Is there a complete gap above band 1 of an oblique lattice with plane group p2?

An atom in the infinite continuum has H = −∇² + V with

V = 1.5 cos y + 0.8 cos(x − y).

The coordinates are the phases bᵢ·r of the cell's reciprocal basis, so ∇² = ∂x² + 0.5∂x∂y + 1.5∂y², with energies in units of ħ²b₁²/2m. Reciprocal vectors G = (h, j) have integer entries, and |G|² = h² + 0.5hj + 1.5j². Bound Δ = min E₂(k) − max E₁(k), over the whole Brillouin zone of the primitive cell. Γ is the point k = 0.

Bounds are rounded outwards (lower ones down, upper ones up), and squared distances are rounded up. Percentages and bounds on Δ come from the printed numbers, unless marked “before rounding” or “by slope”.

Term by term, V ≥ v = −(1.5×1 + 0.8×1) = −2.3. Treated as separate oscillators (uncertified), the wells give Δ ≈ 1.0.

well at (in units of π) | per primitive cell | V | curvatures κ | quanta √(2κ) | lowest level
(0, 1) | 1 | −2.30 | 0.518, 3.33 | 1.02, 2.58 | −0.50

Symmetry and time reversal leave 1/2 of the zone, a polygon with corners (3/23, −12/23), (−3/23, 12/23), (14/23, −10/23), (9/23, 10/23) and (9/23, −13/23), where |k|² ≤ 12/23. Plane waves up to a cutoff give upper bounds. On the rest H(k) ≥ d(G) = (|G| − |k|max)² − 2.3. If every d exceeds 0.4, subtracting Σ V|G⟩⟨G|V/(d − 0.4) over them (Schur) gives a lower matrix, whose levels below 0.4 are lower bounds at every k. Where a coarse search puts the edges, the two matrices give:

G² up to | waves | least d | E₁ at (1/2, −1/2) | E₂ at (1/2, 0)
4.5 | 13 | (√6 − 0.722)² − 2.3 ≈ 0.7 | [−3.191, −0.549] | [−1.793, −0.160]
9 | 27 | (√12 − 0.722)² − 2.3 ≈ 5.2 | [−0.6734, −0.6676] | [−0.17738, −0.17666]
18 | 51 | (√19.5 − 0.722)² − 2.3 ≈ 11.3 | [−0.671045, −0.671018] | [−0.177006, −0.177004]

With 51 waves, the symmetry points and corners show that Δ ≤ −0.177 + 0.672 = 0.495:

k | levels for V = 0 | E₁ | E₂
Γ | 0, 1 (×2) | [−0.761, −0.760] | [0.252, 0.253]
(1/2, 0) | 1/4 (×2) | [−0.687, −0.686] | [−0.178, −0.177]
(0, 1/2) | 3/8 (×2) | [−0.729, −0.728] | [0.228, 0.229]
(1/2, −1/2) | 1/2 (×2) | [−0.672, −0.671] | [−0.100, −0.099]
(3/23, −12/23) | 9/23 (×2) | [−0.721, −0.720] | [0.140, 0.141]
(14/23, −10/23) | 12/23 (×3) | [−0.679, −0.678] | [−0.083, −0.082]

In between, use that H(k) − |k|² is affine in k. Cut the domain into six cells and freeze the lowest state of each centre. Its energy is at least E₁ and convex in k, so the corners prove E₁ ≤ −0.394:

corners | top Ritz value there
(0, 0), (−3/23, 12/23), (9/23, 10/23) | −0.595, −0.650, −0.559
(3/23, −12/23), (0, 0), (6/23, −1/23) | −0.550, −0.716, −0.682
(3/23, −12/23), (14/23, −10/23), (6/23, −1/23) | −0.608, −0.559, −0.610
(3/23, −12/23), (14/23, −10/23), (9/23, −13/23) | −0.652, −0.578, −0.672
(6/23, −1/23), (0, 0), (9/23, 10/23) | −0.689, −0.697, −0.471
(6/23, −1/23), (14/23, −10/23), (9/23, 10/23) | −0.686, −0.410, −0.394

For E₂, cut the domain afresh, and in each cell add to the lower matrix a large multiple of the projector on the centre's lowest state. That has rank one, so the least eigenvalue μ is still at most E₂. For any point c, μ − |k − c|² is concave in k, so its least value at the corners bounds the whole cell. With rounded entries this gives E₂ ≥ −0.373:

corners | μ there | c | squared distance to c | least difference
(0, 0), (−3/23, 12/23), (9/23, 10/23) | 0.222, 0.136, −0.161 | (0.34, 0.38) | 0.397, 0.219, 0.009 | −0.175
(3/23, −12/23), (0, 0), (6/23, −1/23) | 0.124, 0.251, −0.046 | (0.22, −0.18) | 0.199, 0.078, 0.033 | −0.079
(3/23, −12/23), (14/23, −10/23), (6/23, −1/23) | 0.074, −0.185, −0.032 | (0.53, −0.35) | 0.239, 0.014, 0.173 | −0.205
(3/23, −12/23), (14/23, −10/23), (9/23, −13/23) | 0.073, −0.170, −0.083 | (0.59, −0.44) | 0.241, 0.001, 0.076 | −0.171
(6/23, −1/23), (0, 0), (9/23, 10/23) | −0.032, 0.212, −0.145 | (0.34, 0.26) | 0.157, 0.262, 0.053 | −0.198
(6/23, −1/23), (14/23, −10/23), (9/23, 10/23) | −0.070, −0.113, −0.088 | (0.5, −0.01) | 0.063, 0.260, 0.285 | −0.373

Conversely, E₁ ≥ −0.671045 at (1/2, −1/2) and E₂ ≤ −0.177004 at (1/2, 0), so Δ ≤ 0.494041. The slack is the distance to that, as a share of its size. Now bisect the worst cell repeatedly, each half keeping its parent's bound if that is better. Here the corner values and distances aren't rounded. For comparison, the last column uses only that √(E + 2.3) has slope at most 1 in k, with at least as many cells.

cells | max E₁ ≤ | min E₂ ≥ | Δ ≥ | slack | time | Δ ≥, by slope
3 + 3 | −0.132 | −0.448 | −0.316 | 164% | 17 ms | −3.726
6 + 6 | −0.394 | −0.373 | 0.021 | 96% | 45 ms | −2.444
24 + 24 | −0.621 | −0.187 | 0.434 | 12% | 0.2 s | −0.591
100 + 100 | −0.6694 | −0.1771 | 0.4923 | 0.35% | 0.9 s | 0.058
400 + 100 | −0.671018 | −0.177006 | 0.494012 | 0.0059% | 1.9 s | 0.336

So 0.494012 ≤ Δ ≤ 0.494041, and the gap is complete. Before rounding, the cutoff's uncertainty in the two levels behind the upper bound makes up nearly all of this interval. Discarding the cells whose bounds rule them out puts the maximum within 0.091 of (1/2, −1/2) and the minimum within 0.008 of (1/2, 0), up to symmetry, so the gap is indirect. The oscillator estimate is about 2.0 times the gap.

The same proof at other depths gives:

V scaled by | max E₁ | min E₂ | Δ
0.25 | [0.298, 0.300] | [0.220, 0.221] | [−0.080, −0.077]
0.5 | [0.009, 0.011] | [0.134, 0.135] | [0.123, 0.126]
0.75 | [−0.318, −0.316] | [−0.003, 0.000] | [0.313, 0.318]
1 | [−0.671045, −0.671018] | [−0.177006, −0.177004] | [0.494012, 0.494041]

The gap opens between 0.25 and 0.5 times this depth.